Bounds on the addition energy of a 12-site piece of the triangular lattice in the Hubbard model

The sites, with one orbital each, lie on a triangular grid:

 1   2       3
   4   5   6   7
         8       9
      10  11  12

The 17 nearest-neighbour bonds are 1–2, 4–5–6–7, 10–11–12, 1–4, 2–4, 2–5, 3–6, 3–7, 5–8, 6–8, 7–9, 8–10, 8–11 and 9–12. The Hamiltonian is H = −t Σ hᵢⱼ + U Σ nᵢ↑nᵢ↓, where hᵢⱼ = Σσ (c†ᵢσ cⱼσ + h.c.) hops along a bond. Here t = 1 and U = 3, so energies are in units of t.

E(N) is the lowest energy of this finite lattice model with N electrons and any spin. We bound Δ = E(12) + E(10) − 2E(11).

Bounds are rounded outwards (lower ones down, upper ones up). Differences and percentages come from the printed numbers.

The one-electron levels are −3.1477, −2.3150, −1.8794, −1.3056, −0.2190, 0.3473, 0.7859, 1, 1.2557, 1.5321, 1.9457 and 2, so 11 free electrons leave an open shell, with one in the orbital at 0.3473. Site by site, the frontier orbital is (0, 0, 0.41, 0, 0, 0.16, −0.30, −0.16, −0.46, −0.41, 0.30, 0.46) at 0.3473.

energy | N = 10 | N = 11 | N = 12 | second difference
free electrons | −17.7334 | −17.3861 | −17.0388 | 0.0000
least interaction energy | 0 | 0 | 0 | 0
best determinant found (upper bounds) | −11.617 | −10.058 | −8.185 | 0.314
Lanczos vector (upper bounds) | −12.855 | −11.185 | −9.308 | 0.207

The Lanczos vectors have spins 0, 1/2 and 1. To prove Δ > 0, lower bounds on E(10) and E(12) must add up to more than 2×(−11.185) = −22.370. For each N we minimize ⟨H⟩ over moments for which ⟨A†B⟩ is a positive semidefinite matrix and ⟨A†(Σnᵢ − N)⟩ = 0, averaging over the four permutations of the sites that preserve H, and verify the dual solution in interval arithmetic. For N = 11 every multiplet has a member with total Sᶻ = ½, so that is fixed too. Rung 0 draws A and B from 1, cᵢσ, nᵢ, nᵢ↑nᵢ↓, cᵢ↑cᵢ↓ and the spins Sᵢ, and each later rung adds a family, all together with adjoints, spin-rotated images and i ↔ j.

rung | added | most moments | seconds | E(10) ≥ | E(11) ≥ | E(12) ≥ | Δ ≥ | Δ ≤
0 | – | 422 | 0.4 | −17.726 | −17.283 | −16.313 | −11.669 | 12.403
1 | nᵢ↓cᵢ↑ on the 12 sites | 604 | 0.4 | −13.671 | −12.472 | −11.117 | −2.418 | 2.781
2 | Sᶻᵢcⱼ↑ + S⁻ᵢcⱼ↓ on the 17 bonds | 1582 | 5.2 | −13.193 | −11.729 | −10.020 | −0.843 | 1.295
3 | Sᶻᵢcₖ↑ + S⁻ᵢcₖ↓ on the 19 pairs i, k two bonds apart | 3674 | 30 | −13.054 | −11.577 | −9.838 | −0.522 | 0.991

No rung decides the sign of Δ, which the trial states put at 0.207. The last brackets on the three energies are 0.199, 0.392 and 0.530 wide, which makes that on Δ 1.513 wide, or 731% of the trial states' |Δ|.

Rung 2 gives these bounds when it is told less about the sector.

rung 2 with | E(10) ≥ | E(11) ≥ | E(12) ≥ | Δ ≥ | Δ ≤
no condition on Sᶻ | −13.193 | −11.758 | −10.020 | −0.843 | 1.353
only ⟨Σnᵢ⟩ = N | −13.193 | −11.758 | −10.020 | −0.843 | 1.353

These are some of the last rung's uncertified moments, with the symmetry-averaged trial states' in brackets.

moment | N = 10 | N = 11 | N = 12
⟨n₁⟩ | 0.822 (0.810) | 0.962 (1.061) | 1.030 (0.960)
⟨n₂⟩ | 0.675 (0.674) | 0.784 (0.808) | 0.964 (1.087)
⟨n₃⟩ | 0.860 (0.863) | 0.946 (0.925) | 1.016 (1.000)
⟨n₅⟩ | 0.907 (0.922) | 0.942 (0.928) | 1.000 (1.019)
⟨n₆⟩ | 0.815 (0.811) | 0.875 (0.896) | 0.934 (0.896)
⟨n₇⟩ | 0.846 (0.845) | 0.932 (0.905) | 0.999 (0.965)
⟨n₉⟩ | 0.938 (0.941) | 1.011 (0.970) | 1.072 (1.063)
Σ⟨nᵢ↑nᵢ↓⟩ | 1.091 (1.175) | 1.336 (1.359) | 1.666 (1.823)

Around other electron numbers, rung 2 gives:

N | E(N) ≥ | E(N) ≤ | Δ ≥ | trial Δ | Δ ≤
7 | −13.925 | −13.771 | – | – | –
8 | −14.351 | −14.168 | 0.480 | 0.870 | 1.236
9 | −13.931 | −13.695 | −0.154 | 0.367 | 0.839
10 | −13.193 | −12.855 | 0.050 | 0.830 | 1.506
11 | −11.729 | −11.185 | −0.843 | 0.207 | 1.295
12 | −10.020 | −9.308 | −0.996 | 0.123 | 1.547
13 | −7.883 | −7.308 | −0.752 | 0.472 | 1.622
14 | −5.348 | −4.836 | −0.602 | 0.391 | 1.415
15 | −2.391 | −1.973 | – | – | –